A ladder of bounds on the lowest ¹A₁, ³B₂ and ¹B₂ levels of two electrons on three charges 3/4 (isosceles triangle with apex angle 120°, R = 4 bohr)

Two electrons move in the continuum around fixed point charges: X(1) and X(3) are each a distance R from X(2), at an angle of 120°, where R = 4. In atomic units Ĥ = h₁ + h₂ + 1/r₁₂, with h = −∇²/2 − (3/4)/r_X(1) − (3/4)/r_X(2) − (3/4)/r_X(3). Energies omit the Coulomb energy among the centres, 2·(9/16)/4 + (9/16)/6.928 ≈ 0.362. The point group is C2v, with X(1) at (0, 3.46, −0.67), X(2) at (0, 0, 1.33) and X(3) at (0, −3.46, −0.67). In each of the sectors ¹A₁ (totally symmetric), ³B₂ (transforming like y) and ¹B₂, the levels are E₀ ≤ E₁ ≤ …, with each multiplet counted once. Enclose E₀.

Bounds are rounded outwards (lower ones and ρ down, upper ones up). Percentage gaps come from the printed numbers.

The simplest bound unites the centres. With the hydrogen-like g_A = −∇²/2 − 2.25/r_A, h = (1/3)g_X(1) + (1/3)g_X(2) + (1/3)g_X(3), so dropping the repulsion and filling each g's shells gives at least −5.0625 for singlets (1s²) and −3.1640625 for triplets (1s 2s). The states of h below −0.125 are counted by the eigenvalues above 1 of its Birman–Schwinger kernel. Expanding that in 1518 Sturmians, with a bound on the rest, shows that eigenvalue number 29 is at most 0.977, so there are only 28: 12×a₁ + 7×b₂ + 6×b₁ + 3×a₂. Gaussian orbitals |i⟩ approximate those, and 3×b₁ + 3×b₂ + 5×a₁ + a₂ more allow for correlation. Bounds on their residuals prove h ≥ Σ eᵢ|i⟩⟨i| − 0.125(1 − P), where P projects on all 40. These are the main ones used below, with their radius about the centre of charge, their mean inverse distance from each kind of centre (which shows where they sit) and their e:

orbital | √⟨r²⟩ | ⟨1/r_X(1)⟩ | ⟨1/r_X(2)⟩ | e
1a₁ | 2.69 | 0.32 | 0.64 | −0.6837
1b₂ | 3.87 | 0.47 | 0.27 | −0.5701
2a₁ | 3.78 | 0.41 | 0.46 | −0.5045
3a₁ | 4.5 | 0.25 | 0.27 | −0.3435
2b₂ | 5.3 | 0.23 | 0.25 | −0.2812
3b₂ | 7.5 | 0.19 | 0.17 | −0.2396

¹A₁ has 17·18/2 (a₁⊗a₁) + 10·11/2 (b₂⊗b₂) + 9·10/2 (b₁⊗b₁) + 4·5/2 (a₂⊗a₂) = 263 configurations. ³B₂ has 17·10 (a₁⊗b₂) + 9·4 (b₁⊗a₂) = 206 configurations. ¹B₂ has 17·10 (a₁⊗b₂) + 9·4 (b₁⊗a₂) = 206 configurations. Without repulsion a configuration has its bare energy, the sum of its e. A state with an electron outside P is only known to lie above −0.6837 − 0.125 = −0.8087, a ceiling on every bound from these orbitals. Bazley's projection restores part of the repulsion: by Cauchy–Schwarz, 1/r₁₂ is at least the operator that is (Q r₁₂ Q)⁻¹ on a set Q of configurations and 0 elsewhere, so that replacement lowers every level.

Alone in Q, a configuration is lifted by 1/⟨r₁₂⟩, which is less than its true ⟨1/r₁₂⟩, while the others stay at their bare energies. The lowest few are:

sector | configuration | bare | ⟨r₁₂⟩ | bare + 1/⟨r₁₂⟩ | ⟨1/r₁₂⟩
¹A₁ | (1a₁)² | −0.6837 − 0.6837 = −1.3674 | 3.343 | −1.07 | 0.406
¹A₁ | 1a₁ 2a₁ | −0.6837 − 0.5045 = −1.1882 | 3.822 | −0.93 | 0.407
¹A₁ | (1b₂)² | −0.5701 − 0.5701 = −1.1402 | 4.777 | −0.93 | 0.333
¹A₁ | 1a₁ 3a₁ | −0.6837 − 0.3435 = −1.0272 | 4.659 | −0.81 | 0.283
³B₂ | 1a₁ 1b₂ | −0.6837 − 0.5701 = −1.2538 | 5.183 | −1.06 | 0.219
³B₂ | 1b₂ 2a₁ | −0.5701 − 0.5045 = −1.0746 | 6.169 | −0.91 | 0.190
³B₂ | 1a₁ 2b₂ | −0.6837 − 0.2812 = −0.9649 | 5.469 | −0.78 | 0.217
³B₂ | 1a₁ 3b₂ | −0.6837 − 0.2396 = −0.9233 | 7.502 | −0.79 | 0.159
¹B₂ | 1a₁ 1b₂ | −0.6837 − 0.5701 = −1.2538 | 3.629 | −0.98 | 0.359
¹B₂ | 1b₂ 2a₁ | −0.5701 − 0.5045 = −1.0746 | 3.512 | −0.79 | 0.414
¹B₂ | 1a₁ 2b₂ | −0.6837 − 0.2812 = −0.9649 | 5.327 | −0.78 | 0.250
¹B₂ | 1a₁ 3b₂ | −0.6837 − 0.2396 = −0.9233 | 7.454 | −0.79 | 0.178

With Q made of all configurations of the lowest orbitals (25 s in all), each sector's first two levels are bounded as follows:

orbitals | size of Q in ¹A₁ | E₀ ≥ | E₁ ≥ | size of Q in ³B₂ | E₀ ≥ | E₁ ≥ | size of Q in ¹B₂ | E₀ ≥ | E₁ ≥
1 | 1 | −1.1882 | −1.1402 | 0 | −1.2538 | −1.0746 | 0 | −1.2538 | −1.0746
2 | 2 | −1.1882 | −1.0735 | 1 | −1.0746 | −1.0609 | 1 | −1.0746 | −0.9783
3 | 4 | −1.0858 | −1.0272 | 2 | −1.0616 | −0.9649 | 2 | −0.9855 | −0.9649
4 | 5 | −1.0852 | −1.0272 | 2 | −1.0616 | −0.9649 | 2 | −0.9855 | −0.9649
6 | 12 | −1.0829 | −0.9427 | 4 | −1.0599 | −0.9649 | 4 | −0.9847 | −0.9649
9 | 18 | −1.0828 | −0.9405 | 13 | −1.0583 | −0.8938 | 13 | −0.9817 | −0.8738
13 | 34 | −1.0824 | −0.9400 | 21 | −1.0582 | −0.8932 | 21 | −0.9816 | −0.8738
28 | 133 | −1.0817 | −0.9387 | 102 | −1.0574 | −0.8916 | 102 | −0.9803 | ceiling
34 | 192 | −1.0806 | −0.9368 | 150 | −1.0567 | −0.8898 | 150 | −0.9788 | ceiling
40 | 263 | −1.0792 | −0.9345 | 206 | −1.0557 | −0.8880 | 206 | −0.9761 | ceiling

For a normalized ψ of K symmetrized correlated Gaussians, λ = ⟨Ĥ⟩ is an upper bound and r = (Ĥ − λ)ψ is the residual. If λ < ρ ≤ E₁, then (Ĥ − E₀)(Ĥ − ρ) ≥ 0, which gives Temple's E₀ ≥ λ − ‖r‖²/(ρ − λ). Even with half its kinetic energy, h is certified to stay above −1.01. So with T the electrons' kinetic energy and any s > 0, Ĥ + c ≥ (T + s)/2 for c = 2.02 + s/2. Dividing the product by Ĥ + c discounts the residual's short wavelengths, and gives the weighted bound E₀ ≥ λ − μ(ρ + c)/(ρ − λ) for a certified μ ≥ 2⟨r|(T + s)⁻¹|r⟩. Both norms are rounded up far enough to cover the rounding of λ.

¹A₁ has ρ = −0.935, s = 0.5 and c = 2.27:

K | λ | ‖r‖² | μ | Temple's bound | weighted bound | seconds
4 | −1.058 | 0.149 | 0.0318 | −2.27 | −1.404 | 0.3
8 | −1.0713 | 0.113 | 0.0104 | −1.901 | −1.1732 | 0.6
16 | −1.0753 | 0.0710 | 0.00244 | −1.582 | −1.0986 | 1.4
32 | −1.07619 | 0.0341 | 0.000406 | −1.318 | −1.08003 | 2.6
64 | −1.076345 | 0.0123 | 5.13×10⁻⁵ | −1.1634 | −1.076830 | 7.2
128 | −1.0763627 | 0.00532 | 5.31×10⁻⁶ | −1.1140 | −1.0764129 | 23
256 | −1.07636451 | 0.00201 | 5.86×10⁻⁷ | −1.0906 | −1.07637005 | 83

In the last row ρ − λ = 0.14136451, so the weighted bound subtracts 5.86×10⁻⁷·1.335/0.14136451 ≤ 0.00000554.

³B₂ has ρ = −0.888, s = 0.5 and c = 2.27:

K | λ | ‖r‖² | μ | Temple's bound | weighted bound | seconds
4 | −1.040 | 0.142 | 0.0229 | −1.975 | −1.249 | 0.3
8 | −1.0506 | 0.0911 | 0.00742 | −1.611 | −1.1137 | 0.6
16 | −1.0533 | 0.0532 | 0.00165 | −1.376 | −1.0671 | 1.2
32 | −1.05402 | 0.0272 | 0.000216 | −1.218 | −1.05582 | 2.7
64 | −1.054099 | 0.0118 | 2.33×10⁻⁵ | −1.1252 | −1.054293 | 7.0
128 | −1.0541075 | 0.00373 | 2.76×10⁻⁶ | −1.0766 | −1.0541305 | 23
256 | −1.05410836 | 0.00174 | 3.81×10⁻⁷ | −1.0646 | −1.05411153 | 84

In the last row ρ − λ = 0.16610836, so the weighted bound subtracts 3.81×10⁻⁷·1.382/0.16610836 ≤ 0.00000317.

¹B₂ has ρ = −0.809, s = 0.5 and c = 2.27:

K | λ | ‖r‖² | μ | Temple's bound | weighted bound | seconds
4 | −0.956 | 0.172 | 0.0301 | −2.13 | −1.256 | 0.3
8 | −0.9673 | 0.131 | 0.0103 | −1.795 | −1.0624 | 0.6
16 | −0.9714 | 0.0754 | 0.00238 | −1.436 | −0.9929 | 1.2
32 | −0.97234 | 0.0317 | 0.000427 | −1.167 | −0.97616 | 2.8
64 | −0.972498 | 0.0163 | 5.44×10⁻⁵ | −1.0722 | −0.972985 | 7.8
128 | −0.9725164 | 0.00617 | 5.70×10⁻⁶ | −1.0103 | −0.9725674 | 22
256 | −0.97251832 | 0.00215 | 7.32×10⁻⁷ | −0.9857 | −0.97252487 | 79

In the last row ρ − λ = 0.16351832, so the weighted bound subtracts 7.32×10⁻⁷·1.461/0.16351832 ≤ 0.00000655.

Here are the lower bounds together. In brackets is each one's gap to the best upper bound, relative to the ionization energy (the ion's ground energy, from a separate trial function, less this level's upper bound: −0.683 + 1.076 = 0.393 for ¹A₁, −0.683 + 1.054 = 0.371 for ³B₂, −0.683 + 0.972 = 0.289 for ¹B₂).

method | ¹A₁ | ³B₂ | ¹B₂
united centres | −5.063 (1014%) | −3.165 (569%) | −5.063 (1415%)
bare | −1.3674 (74%) | −1.2538 (54%) | −1.2538 (97%)
Bazley, one configuration | −1.1882 (28%) | −1.0746 (5.5%) | −1.0746 (35%)
Bazley, 40 orbitals | −1.0792 (0.72%) | −1.0557 (0.43%) | −0.9761 (1.2%)
Temple | −1.0906 (3.6%) | −1.0646 (2.8%) | −0.9857 (4.6%)
weighted | −1.07637005 (0.0014%) | −1.05411153 (0.00085%) | −0.97252487 (0.0023%)
E₀ ∈ | [−1.07637005, −1.07636451] | [−1.05411153, −1.05410836] | [−0.97252487, −0.97251832]

³B₂ − ¹A₁ is in [0.02225298, 0.02226169], and the first row whose bound on ³B₂ proves that order is "Bazley, one configuration". ¹B₂ − ¹A₁ is in [0.10383964, 0.10385173], and the first row whose bound on ¹B₂ proves that order is "Bazley, one configuration". Adding at most 0.363 for the centres puts ¹A₁ below −0.713, at least 0.150 below separated centres with one 1s electron on a charge 3/4 and one 1s electron on another charge 3/4 (−9/32 − 9/32 = −0.5625), which is not the only way to break up. Adding at most 0.363 for the centres puts ³B₂ below −0.691, at least 0.128 below separated centres with one 1s electron on a charge 3/4 and one 1s electron on another charge 3/4. The lowest triplet is ³B₂, as the same methods give ³A₁ ≥ −0.9628, ³B₁ ≥ −0.8377 and at least −0.8087 in every other sector. The last trial functions have these means, which are not bounds (Σ runs over the electrons, and equivalent centres are averaged):

state | kinetic energy | r₁₂ | 1/r₁₂ | Σ1/r_X(1) | Σ1/r_X(2)
¹A₁ | 0.494 | 5.46 | 0.216 | 0.768 | 0.845
³B₂ | 0.566 | 6.12 | 0.181 | 0.832 | 0.738
¹B₂ | 0.608 | 4.93 | 0.234 | 0.710 | 0.999